A one-dimensional mixture of two Bose gases and one Fermi gas with contact repulsion

Spinless particles fill an infinite line, with ħ = 1, total density 1 and pair potentials λc δ(x − x′). We bound the ground-state energy per particle, E, at λ = 0.02, 0.1, 0.5 and 2.

Species | Density | Mass | c with A | c with B | c with C
A (boson) | 0.4 | 1 | 4 | 3 | 1
B (boson) | 0.4 | 1.25 | 3 | 5 | 1
C (fermion) | 0.2 | 2 | 1 | 1 | –

Bounds on E and e(γ) are rounded outwards (lower ones down, upper ones up). Gaps come from the printed numbers.

A Lieb–Liniger gas of density n, inverse mass μ and coupling g has the energy density μn³e(γ)/2, with γ = g/(μn). Here e rises from γ at weak coupling to π²/3, and is enclosed from its integral equation, at the unrounded γ. The lowest state of any symmetry is bosonic, so this is a lower bound for any set of species that share μ and g. Split H into such pieces, where the μ's of those that hold a species add to at most its 1/mass, and the g's of those that hold a pair to at most its λc. The pieces' energies add to a lower bound. Like fermions never meet, so their coupling counts as ∞.

λ | Piece | n | μ | g | γ | e(γ) ≥ | Energy
0.02 | ABC | 1 | 0.067 | 0.02 | 0.299 | 0.2350 | 0.007873
0.02 | AB | 0.8 | 0.48 | 0.04 | 0.104 | 0.09060 | 0.011133
0.02 | A | 0.4 | 0.453 | 0.02 | 0.110 | 0.09560 | 0.001386
0.02 | B | 0.4 | 0.253 | 0.04 | 0.395 | 0.2998 | 0.002427
0.02 | C | 0.2 | 0.433 | ∞ | ∞ | 3.289 | 0.005697
So E ≥ 0.02851.
0.1 | ABC | 1 | 0.19 | 0.1 | 0.526 | 0.3820 | 0.03629
0.1 | AB | 0.8 | 0.42 | 0.2 | 0.595 | 0.4230 | 0.04548
0.1 | A | 0.4 | 0.39 | 0.1 | 0.641 | 0.4494 | 0.00561
0.1 | B | 0.4 | 0.19 | 0.2 | 2.63 | 1.250 | 0.00760
0.1 | C | 0.2 | 0.31 | ∞ | ∞ | 3.289 | 0.00408
So E ≥ 0.0990.
0.5 | ABC | 1 | 0.3 | 0.5 | 1.67 | 0.9283 | 0.1392
0.5 | AB | 0.8 | 0.47 | 1 | 2.66 | 1.258 | 0.1514
0.5 | A | 0.4 | 0.23 | 0.5 | 5.43 | 1.837 | 0.0135
0.5 | B | 0.4 | 0.03 | 1 | 83.3 | 3.137 | 0.0030
0.5 | C | 0.2 | 0.2 | ∞ | ∞ | 3.289 | 0.0026
So E ≥ 0.309.
2 | ABC | 1 | 0.4 | 2 | 5.00 | 1.768 | 0.3536
2 | AB | 0.8 | 0.395 | 4 | 12.7 | 2.469 | 0.2497
2 | A | 0.4 | 0.205 | 2 | 24.4 | 2.813 | 0.0185
2 | B | 0.4 | 0.005 | 4 | 2000 | 3.283 | 0.0005
2 | C | 0.2 | 0.1 | ∞ | ∞ | 3.289 | 0.0013
So E ≥ 0.623.

From above, a group of species shares one Lieb–Liniger wavefunction, with μ averaged over its particles and g over its pairs. Groups that overlap are independent, and add the mean field λc n n′ for each two of their species.

λ | Group | n | μ | g | γ | e(γ) ≤ | Energy
0.02 | AB | 0.8 | 0.9 | 0.075 | 0.104 | 0.09061 | 0.020877
0.02 | C | 0.2 | 0.5 | ∞ | ∞ | 3.290 | 0.006580
Mean field adds 0.003200, so E ≤ 0.03066.
0.1 | AB | 0.8 | 0.9 | 0.375 | 0.521 | 0.3788 | 0.08728
0.1 | C | 0.2 | 0.5 | ∞ | ∞ | 3.290 | 0.00658
Mean field adds 0.01600, so E ≤ 0.1099.
0.5 | AB | 0.8 | 0.9 | 1.875 | 2.60 | 1.243 | 0.2864
0.5 | C | 0.2 | 0.5 | ∞ | ∞ | 3.290 | 0.0066
Mean field adds 0.0800, so E ≤ 0.373.
2 | AB | 0.8 | 0.9 | 7.5 | 10.4 | 2.340 | 0.5391
2 | C | 0.2 | 0.5 | ∞ | ∞ | 3.290 | 0.0066
Mean field adds 0.3200, so E ≤ 0.866.

Method | λ = 0.02 | λ = 0.1 | λ = 0.5 | λ = 2
E ≥, pieces of one species (0.03 s per λ) | 0.01811 | 0.0497 | 0.117 | 0.168
E ≥, pieces of up to two species (0.06 s) | 0.02809 | 0.0962 | 0.294 | 0.531
E ≥, pieces of up to three species (0.07 s) | 0.02851 | 0.0990 | 0.309 | 0.623
E ≤, all independent | 0.03092 | 0.1138 | 0.438 | 1.449
E ≤, one group | 1.34885 | 1.3489 | 1.349 | 1.349
E ≤, all apart | 0.07781 | 0.2199 | 0.577 | 0.988
E ≤, best grouping | 0.03066 | 0.1099 | 0.373 | 0.866
best gap/upper bound | 7.0% | 9.9% | 17% | 28%